A sum of squares for free fermions on a graph of six sites and seven bonds

The c are fermion operators, and n = c†c. There are N particles. Enclose the lowest eigenvalue E₀ of
  (a) H = 3n₂ + 3n₃ + 2n₆ − (c†₁c₂ + c†₁c₃ + c†₂c₄ + c†₃c₅ + c†₄c₅ + c†₄c₆ + c†₅c₆ + h.c.); N = 3
  (b) H = −n₆ + (2c†₁c₂ + 2c†₁c₃ − c†₂c₄ − c†₃c₅ + 2c†₄c₅ − c†₄c₆ − c†₅c₆ + h.c.); N = 3

Bounds are rounded outwards (lower ones down, upper ones up). Unless stated otherwise, percentages come from the rounded numbers as printed.

(a) The aim is to write the energy as a constant plus squares A†A, whose means cannot be negative. H is unchanged by complex conjugation and the site permutation (2 3)(4 5). Average the ground state over the group that these generate, and write ≃ between operators that then have equal means. Then H ≃ 6n₂ + 2n₆ − 4c†₁c₂ − 4c†₂c₄ − 2c†₄c₅ − 4c†₄c₆. Take
  A₁ = 2c₁ − 9c₂ − c₃ + 5c₄ − c₆
    A₁†A₁ = 4n₁ + 81n₂ + n₃ + 25n₄ + n₆ − (18c†₁c₂ + 2c†₁c₃ − 10c†₁c₄ + 2c†₁c₆ − 9c†₂c₃ + 45c†₂c₄ − 9c†₂c₆ + 5c†₃c₄ − c†₃c₆ + 5c†₄c₆ + h.c.) ≃ 4n₁ + 82n₂ + 25n₄ + n₆ − 40c†₁c₂ + 20c†₁c₄ − 4c†₁c₆ + 18c†₂c₃ − 90c†₂c₄ − 10c†₂c₅ + 20c†₂c₆ − 10c†₄c₆
  A₂ = 11c†₁ + 4c†₂ + 3c†₃ + c†₄
    A₂†A₂ = 147 − 121n₁ − 16n₂ − 9n₃ − n₄ − (44c†₁c₂ + 33c†₁c₃ + 11c†₁c₄ + 12c†₂c₃ + 4c†₂c₄ + 3c†₃c₄ + h.c.) ≃ 147 − 121n₁ − 25n₂ − n₄ − 154c†₁c₂ − 22c†₁c₄ − 24c†₂c₃ − 8c†₂c₄ − 6c†₂c₅
  A₃ = 3c†₂ − c†₃ + 16c†₄ + 3c†₅ + 5c†₆
    A₃†A₃ = 300 − 9n₂ − n₃ − 256n₄ − 9n₅ − 25n₆ + (3c†₂c₃ − 48c†₂c₄ − 9c†₂c₅ − 15c†₂c₆ + 16c†₃c₄ + 3c†₃c₅ + 5c†₃c₆ − 48c†₄c₅ − 80c†₄c₆ − 15c†₅c₆ + h.c.) ≃ 300 − 10n₂ − 265n₄ − 25n₆ + 6c†₂c₃ − 90c†₂c₄ + 14c†₂c₅ − 20c†₂c₆ − 96c†₄c₅ − 190c†₄c₆
  (Σn − 3) ≃ −3 + n₁ + 2n₂ + 2n₄ + n₆, whose mean is 0
Let W = A₁†A₁ + A₂†A₂ + A₃†A₃ + 120(Σn − 3), and compare it with the energy term by term:
operator | coefficient in W | in 48H
c†₁c₂ | −40 − 154 = −194 | −192
c†₂c₄ | −90 − 8 − 90 = −188 | −192
c†₄c₅ | −96 | −96
c†₄c₆ | −10 − 190 = −200 | −192
n₂ | 82 − 25 − 10 + 120·2 = 287 | 288
n₆ | 1 − 25 + 120 = 96 | 96
n₁ | 4 − 121 + 120 = 3 | 0
c†₁c₄ | 20 − 22 = −2 | 0
c†₁c₆ | −4 | 0
c†₂c₃ | 18 − 24 + 6 = 0 | 0
c†₂c₆ | 20 − 20 = 0 | 0
c†₂c₅ | −10 − 6 + 14 = −2 | 0
n₄ | 25 − 1 − 265 + 120·2 = −1 | 0
1 | 147 + 300 + 120·(−3) = 87 | 0
So 48H ≃ W − 87 − 3n₁ + n₂ + n₄ + 2c†₁c₂ + 2c†₁c₄ + 4c†₁c₆ − 4c†₂c₄ + 2c†₂c₅ + 8c†₄c₆. As ⟨W⟩ ≥ 0 and products of n's have means in [0, 1] and the other terms in [−½, ½], E₀ ≥ (−87 − 3 − 1 − 1 − 2 − 2 − 1 − 4)/48 = −101/48 ≥ −2.1042.

For an upper bound, fill the orthogonal orbitals (4, 1, 1, 0, 0, 0), (0, −1, 1, −2, 2, 0) and (0, 0, 0, 2, 2, 1). Then γᵢⱼ = ⟨c†ᵢcⱼ⟩ is the sum of vᵢvⱼ/|v|² over the orbitals v, so γ₁₁ = 8/9, γ₂₂ = γ₃₃ = 7/45, γ₄₄ = γ₅₅ = 38/45, γ₆₆ = 1/9, γ₁₂ = γ₁₃ = γ₄₆ = γ₅₆ = 2/9, γ₂₄ = γ₃₅ = 1/5, γ₄₅ = 2/45. This gives −8·(2/9) − 4·(1/5) − 2·(2/45) = −8/3 from the hopping and 6·(7/45) + 2·(1/9) = 52/45 from the site terms. So ⟨H⟩ = −68/45 ≤ −1.5111.

Hence −2.1042 ≤ E₀ ≤ −1.5111, a gap of 22% of the energy that the trial state gains by hopping (2.667). Numerically (uncertified) E₀ ≈ −1.6858, so the lower bound has 71% of the slack. Of the unrounded lower bound's slack in the ground state, in shares rounded to add up, the squares in turn hold 22%, 2%, 10%, and the leftover terms 66%.

(b) Average as before. Then H ≃ −n₆ + 8c†₁c₂ − 4c†₂c₄ + 4c†₄c₅ − 4c†₄c₆. Take
  A₁ = c₁ − c₃ + 7c₄ + 7c₅ − 4c₆
    A₁†A₁ = n₁ + n₃ + 49n₄ + 49n₅ + 16n₆ − (c†₁c₃ − 7c†₁c₄ − 7c†₁c₅ + 4c†₁c₆ + 7c†₃c₄ + 7c†₃c₅ − 4c†₃c₆ − 49c†₄c₅ + 28c†₄c₆ + 28c†₅c₆ + h.c.) ≃ n₁ + n₂ + 98n₄ + 16n₆ − 2c†₁c₂ + 28c†₁c₄ − 8c†₁c₆ − 14c†₂c₄ − 14c†₂c₅ + 8c†₂c₆ + 98c†₄c₅ − 112c†₄c₆
  A₂ = 8c₁ + 10c₂ + c₃ − 4c₄ + c₅
    A₂†A₂ = 64n₁ + 100n₂ + n₃ + 16n₄ + n₅ + (80c†₁c₂ + 8c†₁c₃ − 32c†₁c₄ + 8c†₁c₅ + 10c†₂c₃ − 40c†₂c₄ + 10c†₂c₅ − 4c†₃c₄ + c†₃c₅ − 4c†₄c₅ + h.c.) ≃ 64n₁ + 101n₂ + 17n₄ + 176c†₁c₂ − 48c†₁c₄ + 20c†₂c₃ − 78c†₂c₄ + 12c†₂c₅ − 8c†₄c₅
  A₃ = 5c†₁ − 4c†₂ − 2c†₃ − 5c†₄ + 3c†₅ − c†₆
    A₃†A₃ = 80 − 25n₁ − 16n₂ − 4n₃ − 25n₄ − 9n₅ − n₆ + (20c†₁c₂ + 10c†₁c₃ + 25c†₁c₄ − 15c†₁c₅ + 5c†₁c₆ − 8c†₂c₃ − 20c†₂c₄ + 12c†₂c₅ − 4c†₂c₆ − 10c†₃c₄ + 6c†₃c₅ − 2c†₃c₆ + 15c†₄c₅ − 5c†₄c₆ + 3c†₅c₆ + h.c.) ≃ 80 − 25n₁ − 20n₂ − 34n₄ − n₆ + 60c†₁c₂ + 20c†₁c₄ + 10c†₁c₆ − 16c†₂c₃ − 28c†₂c₄ + 4c†₂c₅ − 12c†₂c₆ + 30c†₄c₅ − 4c†₄c₆
  (Σn − 3) ≃ −3 + n₁ + 2n₂ + 2n₄ + n₆, whose mean is 0
Let W = A₁†A₁ + A₂†A₂ + A₃†A₃ − 41(Σn − 3):
operator | in W | in 30H
c†₁c₂ | −2 + 176 + 60 = 234 | 240
c†₂c₄ | −14 − 78 − 28 = −120 | −120
c†₄c₅ | 98 − 8 + 30 = 120 | 120
c†₄c₆ | −112 − 4 = −116 | −120
n₆ | 16 − 1 − 41 = −26 | −30
n₁ | 1 + 64 − 25 − 41 = −1 | 0
c†₁c₄ | 28 − 48 + 20 = 0 | 0
c†₁c₆ | −8 + 10 = 2 | 0
n₂ | 1 + 101 − 20 − 41·2 = 0 | 0
c†₂c₅ | −14 + 12 + 4 = 2 | 0
c†₂c₆ | 8 − 12 = −4 | 0
n₄ | 98 + 17 − 34 − 41·2 = −1 | 0
c†₂c₃ | 20 − 16 = 4 | 0
1 | 80 − 41·(−3) = 203 | 0
So 30H ≃ W − 203 + n₁ + n₄ − 4n₆ + 6c†₁c₂ − 2c†₁c₆ − 4c†₂c₃ − 2c†₂c₅ + 4c†₂c₆ − 4c†₄c₆. Thus E₀ ≥ (−203 − 4 − 3 − 1 − 2 − 1 − 2 − 2)/30 = −109/15 ≥ −7.2667.

For an upper bound, take the state (unnormalized; a ket lists its sites' occupations, and its own creation operators stand in the order of those sites):
  3|110001⟩ − 3|101001⟩ + 4|100110⟩ + 7|100101⟩ − 7|100011⟩ + 4|011001⟩ − 3|010110⟩ − 5|010101⟩ + 5|010011⟩ − 3|001110⟩ − 5|001101⟩ + 5|001011⟩ on sites 1, 2, 3, 4, 5 and 6, with ⟨c†₁c₂⟩ = ⟨c†₁c₃⟩ = −47/133, ⟨c†₂c₄⟩ = ⟨c†₃c₅⟩ = 41/266, ⟨c†₄c₅⟩ = −99/266, ⟨c†₄c₆⟩ = ⟨c†₅c₆⟩ = 29/133, ⟨n₆⟩ = 116/133
This gives 8·(−47/133) − 4·(41/266) + 4·(−99/266) − 4·(29/133) = −772/133 from the hopping and −116/133 from the site terms. So ⟨H⟩ = −888/133 ≤ −6.6766.

Hence −7.2667 ≤ E₀ ≤ −6.6766, a gap of 10% of the energy that the trial state gains by hopping (5.805). Numerically E₀ ≈ −6.8993, so the lower bound has 62% of the slack. The squares hold 1%, 7%, 11%, and the leftover terms 81%.